Band bottom of a centred rectangular array of antidots with plane group cm

A particle in the infinite continuum has H = −∇²/(4π²) + V. The cell is spanned by perpendicular vectors of lengths 1 and 1.5, with the extra translation (1/2, 1/2). With centres in fractional coordinates, V = 15 in a disc of radius 0.16 centred at (0, 0.95); V = 30 in discs of radius 0.12 centred at (1/4, 1/4) and (1/4, 3/4); and V = 0 elsewhere. Bound its least energy E₀.

Bounds are rounded outwards (lower ones down, upper ones up), and each term in a sum's upper bound is rounded up. Percentage widths come from the printed numbers.

The discs fill f = 2×π×0.16²/1.5 ≈ 0.10723 and 4×π×0.12²/1.5 ≈ 0.120637 of the cell. So ⟨V⟩ ≈ 5.2276, its variance is σ² ≈ 105.37, and 0 ≤ E₀ ≤ 5.23. Wave vectors are listed in the reciprocal basis, so exp(2πi G·r) is periodic for integers G = (h, j) with h + j even, and |G|² = h² + (4/9)j². The ground state is periodic, and every wave but the constant has kinetic energy t = |G|² ≥ 13/9. Temple's bound fails, since 13/9 doesn't exceed ⟨V⟩. Capping all those t at 13/9 lowers H to 13/9 + V minus 13/9 times the projector on the constant. So E is a lower bound if 13/9 + V − E is positive, with harmonic mean at least 13/9. At E = 0.31 that mean is 1/(0.10723/(13/9 + 14.69) + 0.120637/(13/9 + 29.69) + 0.772133/(13/9 − 0.31)) ≈ 1.447.

The Fourier coefficients are V(G) = Σ V f F S, where F = 2J₁(x)/x at x = 2π|G| × radius, and S is the mean of exp(−2πi G·r) over the centres. Let w sum |V(G)|² over a set of equivalent G, so that by Parseval the w total σ². Off the constant, H ≥ t, so by the Schur complement any E below 13/9 with Σ w/(t − E) ≤ ⟨V⟩ − E is a lower bound. Try E = −4.72, with F and w calculated from unrounded values:

G | count | t | x | F | S | w | w/(t + 4.72) ≤
(1, 1) | 4 | 13/9 | 1.21, 0.91 | 0.828, 0.901 | 0.951 + 0.309i, 0 | 7.100 | 1.152
(0, 2) | 2 | 16/9 | 1.34, 1.01 | 0.792, 0.879 | 0.809 + 0.588i, −1 | 10.371 | 1.597
(2, 0) | 2 | 4 | 2.01, 1.51 | 0.573, 0.741 | 1, −1 | 6.208 | 0.712
(1, 3) | 4 | 5 | 2.25, 1.69 | 0.488, 0.684 | 0.588 + 0.809i, 0 | 2.466 | 0.254
(2, 2) | 4 | 52/9 | 2.42, 1.81 | 0.428, 0.642 | 0.809 + 0.588i, 1 | 33.82 | 3.222
(0, 4) | 2 | 64/9 | 2.68, 2.01 | 0.334, 0.573 | 0.309 + 0.951i, 1 | 10.55 | 0.892
(3, 1) | 4 | 85/9 | 3.09, 2.32 | 0.197, 0.463 | 0.951 + 0.309i, 0 | 0.403 | 0.029
(2, 4) | 4 | 100/9 | 3.35, 2.51 | 0.119, 0.393 | 0.309 + 0.951i, −1 | 7.563 | 0.478

The remaining 26.89, or 26% of σ², has t ≥ 109/9 and adds at most 1.598. The total, 9.934, is under ⟨V⟩ − E ≥ 9.947, so E₀ ≥ −4.72, which is worse than 0.31, and even than min V.

Now keep all waves below t = Λ, and write [g] for a function's matrix in them. Schur's bound subtracts ([V²] − [V]²)/(Λ − E) from [V]. Capping the kinetic energy at Λ replaces [V] by [1/(Λ + V − E)]⁻¹ − Λ + E, since a positive g is at least [1/g]⁻¹. Either way, E is a lower bound if t plus that matrix has no eigenvalue below E.

waves | Λ | Ritz (upper) | Schur | capped | width/(⟨V⟩ − E₀) | time
1 | 13/9 | 5.23 | −7.11 | 0.31 | 111% | 6 ms
7 | 4 | 1.05 | −6.96 | 0.59 | 10% | 6 ms
23 | 100/9 | 0.86 | −1.35 | 0.73 | 2.9% | 9 ms
69 | 277/9 | 0.832 | 0.740 | 0.785 | 1.1% | 26 ms
201 | 85 | 0.815 | 0.801 | 0.803 | 0.27% | 0.2 s
597 | 256 | 0.8112 | 0.8089 | 0.8090 | 0.050% | 2.3 s

So 0.8090 ≤ E₀ ≤ 0.8112. From 69 waves on, the width falls about as Λ^−1.4. The Ritz state has kinetic energy 0.69, and 0.28% and 0.25% of its weight in the two sets of discs, which fill 11% and 12%.

Second-order perturbation theory has Σw/t ≈ 4.915 + 5.834 + 1.552 + 0.493 + 5.853 + 1.484 + 0.043 + 0.681, plus at most 2.221. Its energy, in [−17.85, −15.62], is provably too low.

At other strengths:

V scaled by | ⟨V⟩ | capped, one wave | E₀ from 201 waves
−1 | −5.23 | −28.74 | [−23.62, −23.47]
0.25 | 1.31 | 0.26 | [0.574, 0.578]
1 | 5.23 | 0.31 | [0.803, 0.815]
4 | 20.91 | 0.32 | [0.908, 0.943]